Exact dimer ground states of a spin-½ chain with two dimers per cell

Each cell n ∈ ℤ has spins aₙ, bₙ, cₙ and dₙ of length ½ (ħ = 1), in that order. With Tₙ = aₙ + bₙ and Uₙ = cₙ + dₙ,

H = D + λV, D = Σₙ [0.5 Tₙ² + 0.5 Uₙ²], V = Σₙ [dₙ·Tₙ + aₙ₊₁·Uₙ + cₙ₊₁·Uₙ].

Singlets on these dimers have energy 0. Bracket the range −λ₋ ≤ λ ≤ λ₊ in which no state is lower.

Bounds are rounded outwards (lower ones down, upper ones up), but values after ≈ are rounded to the nearest. Percentages come from the printed bounds.

If C is a spin, or a sum of spins, outside a dimer of total spin T, and has length at most ℓ, then −r T²/2 ≤ C·T ≤ ℓ T²/2, with r = 1 for ℓ = ½ and ℓ + 1 otherwise, the triplet being the worst case. H ≥ 0 as long as each dimer's term in D pays for its terms in λV.

For λ > 0, the terms of V, grouped by dimer, obey dₙ·Tₙ ≥ −Tₙ²/2 and (aₙ₊₁ + cₙ₊₁)·Uₙ ≥ −2 Uₙ²/2, so λ₊ ≥ 1/2. H is also the sum of the translates of

0.44 T₂² + 0.06 T₃² + 0.19 U₁² + 0.31 U₂² + λ[d₂·T₂ + 0.56 a₂·U₁ + 0.44 a₃·U₂ + 0.46 c₂·U₁ + 0.54 c₃·U₂],

which on c₁…c₃ first turns negative at |λ| = 0.7062 for total spin ½, 0.7495 for 3/2, 0.9759 for 5/2 and 3.3614 for 7/2 (and no sooner for any other), so λ₊ ≥ 0.706.

Any state with ⟨λV⟩ < 0 wins once |λ| > ⟨D⟩/|⟨V⟩|. Trial states that gained little or nothing are left out. As a product state that repeats every two cells, couple a₁ with b₁ to a singlet, so that ⟨a₁·b₁⟩ = −3/4; couple a₂ + c₂ (spin 1) with d₁ to total spin ½, pointing down, so that, for example, ⟨d₁·a₂⟩ = −1/2, ⟨aᶻ₂⟩ = −1/3 and ⟨dᶻ₁⟩ = 1/6; likewise b₂ + c₃ with d₂, pointing up. Per cell this has ⟨D⟩ = 9/8 and ⟨V⟩ = −41/36, so λ₊ ≤ 81/82 ≈ 0.9878. The best state of a finite run, with singlets elsewhere, gives λ₊ ≤ 0.8730 on c₁…d₂ (total spin 0), 0.8360 on c₁…b₃ (0), 0.7923 on c₁…d₃ (0) and 0.7884 on c₁…b₄ (0). Matrix-product states of bond dimension χ give λ₊ ≤ 1.0855/1.4172 ≤ 0.766 (χ = 8), 1.0163/1.3407 ≤ 0.7581 (χ = 16) and 1.0151/1.3405 ≤ 0.7573 (χ = 32). The shares printed above for c₁…c₃ are rounded, so its optimized bound below is higher. Sharing each term among its copies in a cluster, equally or optimally, gives these lower bounds on λ₊:

best cluster tried of each length | equal shares | optimized | short of 0.7573 by | time
c₁…d₂ | 0.579 | 0.621 | 18% | 0.04 s
c₁…a₃ | 0.591 | 0.652 | 14% | 0.04 s
c₁…b₃ | 0.523 | 0.6539 | 14% | 0.07 s
c₁…c₃ | 0.603 | 0.707 | 6.6% | 0.1 s
c₁…d₃ | 0.600 | 0.711 | 6.1% | 0.2 s
c₁…a₄ | 0.6549 | 0.711 | 6.1% | 0.8 s
c₁…b₄ | 0.606 | 0.714 | 5.7% | 5 s

So 0.714 ≤ λ₊ ≤ 0.7573. The lower bound comes from the row c₁…b₄, and the upper from the state with χ = 32, by separate certificates that are not printed.

For λ < 0, the terms of −V, grouped by dimer, obey −dₙ·Tₙ ≥ −(1/2) Tₙ²/2 and −(aₙ₊₁ + cₙ₊₁)·Uₙ ≥ −Uₙ²/2, so λ₋ ≥ 1. H is also the sum of the translates of

0.4 T₂² + 0.1 T₃² + 0.325 U₁² + 0.175 U₂² + λ[d₂·T₂ + 0.55 a₂·U₁ + 0.45 a₃·U₂ + 0.75 c₂·U₁ + 0.25 c₃·U₂],

which on c₁…c₃ first turns negative at |λ| = 1.1746 for total spin 3/2, 1.1475 for 5/2, 1.2477 for 7/2 and 1.3333 for 9/2 (and no sooner for any other), so λ₋ ≥ 1.147.

As a product state that repeats every cell, couple d₁ + a₂ (spin 1) with b₂ to total spin ½, pointing up, so that, for example, ⟨d₁·b₂⟩ = −1/2, ⟨dᶻ₁⟩ = 1/3 and ⟨bᶻ₂⟩ = −1/6; point c₁ up. Per cell this has ⟨D⟩ = 7/6 and ⟨V⟩ = 8/9, so λ₋ ≤ 21/16 ≈ 1.3125. Finite runs give λ₋ ≤ 1.2936 on c₁…b₄ (total spin 2). Matrix-product states give λ₋ ≤ 1.2529/1.0662 ≤ 1.1752 (χ = 4) and 1.2016/1.0307 ≤ 1.1659 (χ = 8). The shares printed above for c₁…c₃ are rounded, so its optimized bound below is higher. Clusters give these lower bounds on λ₋:

best cluster tried of each length | equal shares | optimized | short of 1.1659 by | time
c₁…d₂ | 0.839 | 1.146 | 1.7% | 0.03 s
c₁…a₃ | 0.988 | 1.146 | 1.7% | 0.03 s
a₁…d₂ | 0.761 | 1.147 | 1.6% | 0.05 s
c₁…c₃ | 1.085 | 1.148 | 1.5% | 0.08 s
c₁…d₃ | 0.950 | 1.1594 | 0.56% | 0.2 s
c₁…a₄ | 1.0709 | 1.1594 | 0.56% | 0.8 s
c₁…b₄ | 1.015 | 1.1595 | 0.55% | 7 s

So 1.1595 ≤ λ₋ ≤ 1.1659. The lower bound comes from the row c₁…b₄, and the upper from the state with χ = 8, by separate certificates that are not printed.